Casimir inequalities for the spin-3/2 Heisenberg asymmetric sawtooth chain

Each cell n ∈ ℤ has spins aₙ and bₙ of length 3/2 (ħ = 1), and

H = Σₙ [−4 aₙ·bₙ + 8 bₙ·aₙ₊₁ + 3 aₙ·aₙ₊₁].

Bound the ground-state energy per cell, e, in exact rationals by adding angular momenta.

Bounds and percentage ranges are rounded outwards (lower ends down, upper ends up), but a fraction's decimal after ≈ is rounded to the nearest. The gap and percentages come from the printed bounds.

Averaged over n, let x = ⟨aₙ·bₙ⟩, y = ⟨bₙ·aₙ₊₁⟩ and z = ⟨aₙ·aₙ₊₁⟩, so that e = −4x + 8y + 3z. A block here is two groups of spins, with one coupling inside each and one between them. The pairs in a group of total length A add up to [A(A + 1) − Σs(s + 1)]/2, and groups of lengths A ≥ B have a scalar product in [−B(A + 1), AB]. A block's lowest level is a linear inequality on the means, and a linear program combines these.

Single bonds give x ≤ 9/4, y ≥ −15/4 and z ≥ −15/4, so e ≥ −9 − 30 − 45/4 = −201/4 = −50.25.

Blocks of three spins:
- a₂·(a₁ + b₁) ≥ −3/2×(3 + 1), so y + z ≥ −6 (the last optimum had −15/2).
Then e = −4x + 5y + 3(y + z) ≥ −9 − 75/4 − 18 = −183/4 = −45.75. An optimal point is x = 9/4, y = −15/4, z = −9/4. Such blocks of four, five or six gain nothing in x, y and z alone.

All two-group blocks of up to six among seven consecutive spins (ordered a₁, b₁, a₂, …), with 12 unknowns, stay at −183/4.

From above, take products of blocks in which two groups at full length are coupled to their least total spin. The projection theorem gives the moments, and a bond between blocks has their product. Periods of 1, 2, 3 and 4 cells were searched.
- Single spins, repeated every two cells: point a₁, b₁ up and a₂, b₂ down. Then x = 9/4, y = −9/4 and z = −9/4, so e ≤ −135/4 = −33.75.
- Pairs: nothing lower was found.
- Up to five spins, repeated every four cells: couple a₂ + b₂ + a₄ + b₄ (spin 6) with a₃ to total spin 9/2, pointing down, so that, for example, ⟨a₂·a₃⟩ = −21/8, ⟨aᶻ₂⟩ = −63/44 and ⟨aᶻ₃⟩ = 27/22; point a₁, b₁, b₃ up. Then x = (3×9/4 + 81/44)/4 = 189/88, y = (−3×189/88 − 21/8)/4 = −399/176 and z = (−2×189/88 − 2×21/8)/4 = −105/44, so e ≤ −1491/44 ≈ −33.8864.

Numerically, locally translation-invariant density matrices on 6 spins certify e ≥ −40.471 (1 s for the best cluster tried), and a matrix-product state of bond dimension 32 certifies e ≤ −39.746 (2 s). The gap between the rational bounds −183/4 and −1491/44 is 11.9, about 30% of |e| ≈ 39.746. By the numerical bounds, the rational lower bound's own error is 44 to 51% of that gap.

The matrix-product state has x = 1.9833, y = −3.1577 and z = −2.1840 (uncertified). Its excess over −183/4 is the sum of each inequality's slack times its multiplier:

inequality | slack | multiplier | product
x ≤ 9/4 | 0.2667 | 4 | 1.0668
y ≥ −15/4 | 0.5923 | 5 | 2.9615
y + z ≥ −6 | 0.6583 | 3 | 1.9749

These products, from the rounded means, add up to 6.0032.

With coupling J on the z bonds, e = −4x + 8y + Jz. Other blocks then matter too:
- a₂·(a₁ + b₁ + a₃) ≥ −3/2×(9/2 + 1), so y + 2z ≥ −33/4.
- a₂·(a₁ + a₃) ≥ −3/2×(3 + 1), so z ≥ −3.

J | optimal x, y, z | e ≥
0 to 16 | 9/4, −15/4, −9/4 | −39 − (9/4)J
16 to 32 | 9/4, −9/4, −3 | −27 − 3J